Bound states of a tree with four attractive vertices and four leads

The wires are AB, BC, BE, GI, IJ of length 1; BD, EF, FG, FH of length 2. Half-infinite leads start at A, H and I (two of them). A continuous ψ has the energy ∫ψ′² + Σαψ(vertex)², with α = −1 at G and H; α = −1/2 at A and J; α = 0 at B, C and F; α = 2 at D and E; α = 3 at I. Count the levels λ = −κ² below the continuum, and bound them.

Bounds on λ and κ are rounded outwards (lower ones down, upper ones up), and for the supersolution κ coth κℓ is rounded down and κ/sinh κℓ up. Percentages and factors come from the printed bounds, and are rounded up.

For given vertex values, named after the vertices, the least energy is approached with ψ linear on the wires and nearly constant on the leads:

A²/2 + 7B²/2 + C² + 5D²/2 + 7E²/2 + 3F²/2 + G²/2 − H²/2 + 5I² + J²/2 − 2AB − 2BC − BD − 2BE − EF − FG − FH − 2GI − 2IJ
= (1/2)(A − 2B)² + (C − B)² + (5/2)(D − B/5)² + (2/5)(B − 5E/2)² + (E − F/2)² − (1/2)(H + F)² + (7/4)(F − 2G/7)² + (5/14)(G − 14I/5)² + (11/5)(I − 5J/11)² + (1/22)J².

With one negative square, there is exactly one negative level.

Cutting every wire at its midpoint lowers all levels, and forcing ψ = 0 at a vertex's neighbours raises the lowest. Either way, each attractive vertex is left at the centre of a star, whose κ solves one equation.

vertex | cut star | pinned star
A | κ[1 + tanh(κ/2)] = 1/2, κ ≤ 0.416 | unbound: Σ1/ℓ = 1 ≥ 1/2
G | κ[tanh(κ/2) + tanh(κ)] = 1, κ ≤ 0.888 | unbound: Σ1/ℓ = 3/2 ≥ 1
H | κ[1 + tanh(κ)] = 1, κ ≤ 0.64 | κ[1 + coth(2κ)] = 1, κ ≥ 0.398
J | κ[tanh(κ/2)] = 1/2, κ ≤ 1.044 | unbound: Σ1/ℓ = 1 ≥ 1/2

So −1.09 ≤ λ₁ ≤ −0.158.

For given vertex values, the least energy plus κ²∫ψ² is a quadratic form. Its matrix Q has the diagonal α + κ×(leads) + Σκ coth κℓ and the off-diagonals −κ/sinh κℓ. At κ = 0.49, (κ coth κℓ, κ/sinh κℓ) is (1.078, 0.962) for ℓ = 1; (0.650, 0.429) for ℓ = 2. Rounded down and applied to (2, 2, 2, 1, 2, 7, 7, 22, 2, 4), Q gives

A: 1.068×2 − 0.962×2 = 0.212
B: 3.884×2 − 0.962×(2 + 2 + 2) − 0.429×1 = 1.567
C: 1.078×2 − 0.962×2 = 0.232
D: 2.650×1 − 0.429×2 = 1.792
E: 3.728×2 − 0.962×2 − 0.429×7 = 2.529
F: 1.950×7 − 0.429×(2 + 7 + 22) = 0.351
G: 0.728×7 − 0.429×7 − 0.962×2 = 0.169
H: 0.140×22 − 0.429×7 = 0.077
I: 6.136×2 − 0.962×(7 + 4) = 1.69
J: 0.578×4 − 0.962×2 = 0.388

Such a positive vector with no negative row (a supersolution) makes Q positive semidefinite, so λ₁ ≥ −0.2401. In general Q has one negative pivot for each level below −κ². Take the pivots from A to J.

At κ = 0.479 they are 1.05, 2.99, 0.765, 2.56, 3.27, 1.88, 0.621, 0.0086, 1.86, 0.077, and at 0.478 the negative one is J's −0.31, so −0.22945 ≤ λ₁ ≤ −0.22848.

Against that upper bound, κ² of the deepest cut star overstates the binding energy by at most a factor of 4.8, and the supersolution, with κ set just above the numerical ground state's, overstates it by at most 5.1%.

With R the inverse of the zero-energy form's matrix, changing one α by −1/Rᵥᵥ makes that form singular, and a level passes through zero.

vertex | α | Rᵥᵥ | the count becomes
A | −1/2 | 62 | 2 for α < −16/31 ≈ −0.516
B | 0 | 15 | 2 for α < −1/15 ≈ −0.0667
C | 0 | 16 | 2 for α < −1/16 ≈ −0.0625
D | 2 | 1 | 2 for α < 1
E | 2 | 2 | 2 for α < 3/2
F | 0 | 4 | 2 for α < −1/4
G | −1 | 42 | 2 for α < −43/42 ≈ −1.02
H | −1 | 2 | 2 for α < −3/2
I | 3 | 5 | 2 for α < 14/5
J | −1/2 | 22 | 2 for α < −6/11 ≈ −0.545